Contact forces on a line: energy bounds for AAABC with masses 2 : 3 : 3

Particles on a continuous line, at zero total momentum, have H = Σpᵢ²/2mᵢ − Σgᵢⱼ δ(xᵢ − xⱼ), with ħ = 1, masses m_A = 2, m_B = 3 and m_C = 3, and couplings g_AA = 0, g_AB = 4, g_AC = 1 and g_BC = −1. Like particles are bosons. Bound the bottom E of the spectrum of AAABC, and test its stability.

Bounds given as decimals are rounded outwards (lower ones down, upper ones up), and decimal values of ε down. Percentages come from the printed numbers.

Pairs. If the kinetic energy is shared out as Σaᵢⱼpᵢⱼ², with pᵢⱼ conjugate to xᵢ − xⱼ, each attractive pair contributes at least −g²/4a. With μ the reduced mass, the naive a = 1/(8μ) drops the pairs' overall motion, and Hall and Post's a = (mᵢ + mⱼ)/(2μΣm) does not. Their optimized version also mixes spectators' momenta into each pᵢⱼ (particles are numbered alphabetically). Percentages are gaps to the best upper bound, relative to its size.
The attractive pairs AB and AC get a = (5/48, 5/48) and E ≥ 3 × (−192/5) + 3 × (−12/5) = −612/5 (274%), or a = (25/144, 25/144) and E ≥ 3 × (−576/25) + 3 × (−36/25) = −1836/25 (125%). With p₁₄ = (p₁ − p₄)/2 − (111/382)(p₂ + p₃) − (29/191)p₅ and p₁₅ = (p₁ − p₅)/2 + (109/822)(p₂ + p₃) + (27/137)p₄, the shares can be a = (0.37047, 0.13580), rounded down, and E ≥ −37.92 (16%).

Orderings. Cut space into the orderings of the particles, and split each contact's g into shares y and y′ for the two orderings that meet there. In one ordering, give the particles numbers u that step up by y from left to right. Completing the squares |∂ᵢΨ + 2mᵢuᵢΨ|², with Σmu shifted to 0, absorbs those shares and leaves the energy ε = −2[Σmu² − (Σmu)²/Σm], so E ≥ min ε. One choice is y = g/2. Another is Barta's, 2mᵢuᵢ = −∂ᵢ ln ψ for ψ = exp(−Σκᵢⱼ|xᵢ − xⱼ|) with κ = μg, and then ε is ψ's local energy. Mirror images are counted together.
Here κ = 0 (AA), 24/5 (AB), 6/5 (AC) and −3/2 (BC).
ordering | ε for y = g/2 | 2mu from ψ | its ε
AAABC | −153/8 | −6, −6, −6, 159/10, 21/10 | −69.87
AAACB | −9/8 | −6, −6, −6, 51/10, 129/10 | −59.07
AABAC | −2003/24 | −6, −6, 63/10, 18/5, 21/10 | −28.59
AABCA | −443/24 | −6, −6, 63/10, −3/10, 6 | −33.63
AACAB | −803/24 | −6, −6, 27/10, −18/5, 129/10 | −50.19
AACBA | −299/24 | −6, −6, 27/10, 33/10, 6 | −30.03
ABAAC | −1523/24 | −6, −33/10, 18/5, 18/5, 21/10 | −18.03
ABACA | −601/8 | −6, −33/10, 18/5, −3/10, 6 | −23.07
ACAAB | −683/24 | −6, 3/10, −18/5, −18/5, 129/10 | −43.23
BAAAC | −177/8 | −129/10, 18/5, 18/5, 18/5, 21/10 | −38.19
Halving is limited by AABAC, where u = (0, 0, 2, 4, 9/2) and E ≥ −2[419/4 − (55/2)²/12] = −2003/24 (155%). Barta's choice is limited by AAABC, and gives E ≥ −69.87 (114%).

Best shares. Maximizing min ε, with y + y′ ≥ g at each contact, is a convex problem, whose solution is rounded here. The last column compares its multipliers with the orderings' probabilities in the best one-term trial state, each rounded so that they add up to 1.
ordering | y | ε | probability
AAABC | 0, 0, 2.88, −1.58 | −33.70 | 0.141 / 0.093
AAACB | 0, 0, 2.05, 0.58 | −33.87 | 0.025 / 0.023
AABAC | 0, 2.02, 1.12, −0.86 | −33.80 | 0.174 / 0.200
AABCA | 0, 2.35, −1.03, 1.86 | −33.76 | 0.102 / 0.097
AACAB | 0, 1.53, −1.05, 2.52 | −33.69 | 0.044 / 0.033
AACBA | 0, 1.86, 0.03, 1.48 | −33.68 | 0.064 / 0.066
ABAAC | 1.2, 1.98, 0, −0.49 | −33.82 | 0.169 / 0.218
ABACA | 1.38, 1.65, −0.86, 1.49 | −33.75 | 0.100 / 0.106
ACAAB | 1.2, −0.53, 0, 2.62 | −33.71 | 0.069 / 0.054
BAAAC | 2.8, 0, 0, −0.2 | −33.78 | 0.112 / 0.110
So E ≥ −33.87, and with six decimals in y, E ≥ −33.76 (3.2%, 0.1 s).

Upper bounds. The state exp(−Σ c × gap between neighbours) is continuous if each rate c depends only on the two groups that the gap separates, and an ordering then has weight Π1/c, as does its mirror image.
Barta's ψ has c = 6 (A|AABC), 129/10 (B|AAAC), 21/10 (C|AAAB), 12 (AA|ABC), 93/10 (AB|AAC), 57/10 (AC|AAB) and 18 (BC|AAA), and the weighted mean of its unrounded ε gives E ≤ −31.11. Rates (6.6, 13, 3.2, 12, 11, 7.5, 16) give −32.32, and a sum of six such terms gives −32.71 (5.8 s).

Result. The same method bounds the fragments, whose energies are the break-up thresholds. For the whole cluster, −33.76 ≤ E ≤ −32.71. The thresholds obey E(AAAB) ≥ −31.02, E(AABC) ≥ −21.18, E(AAB) + E(AC) ≥ −20.64 and E(AAC) + E(AB) ≥ −10.86, and the rest are no lower than the last, so AAABC is stable by at least 1.6.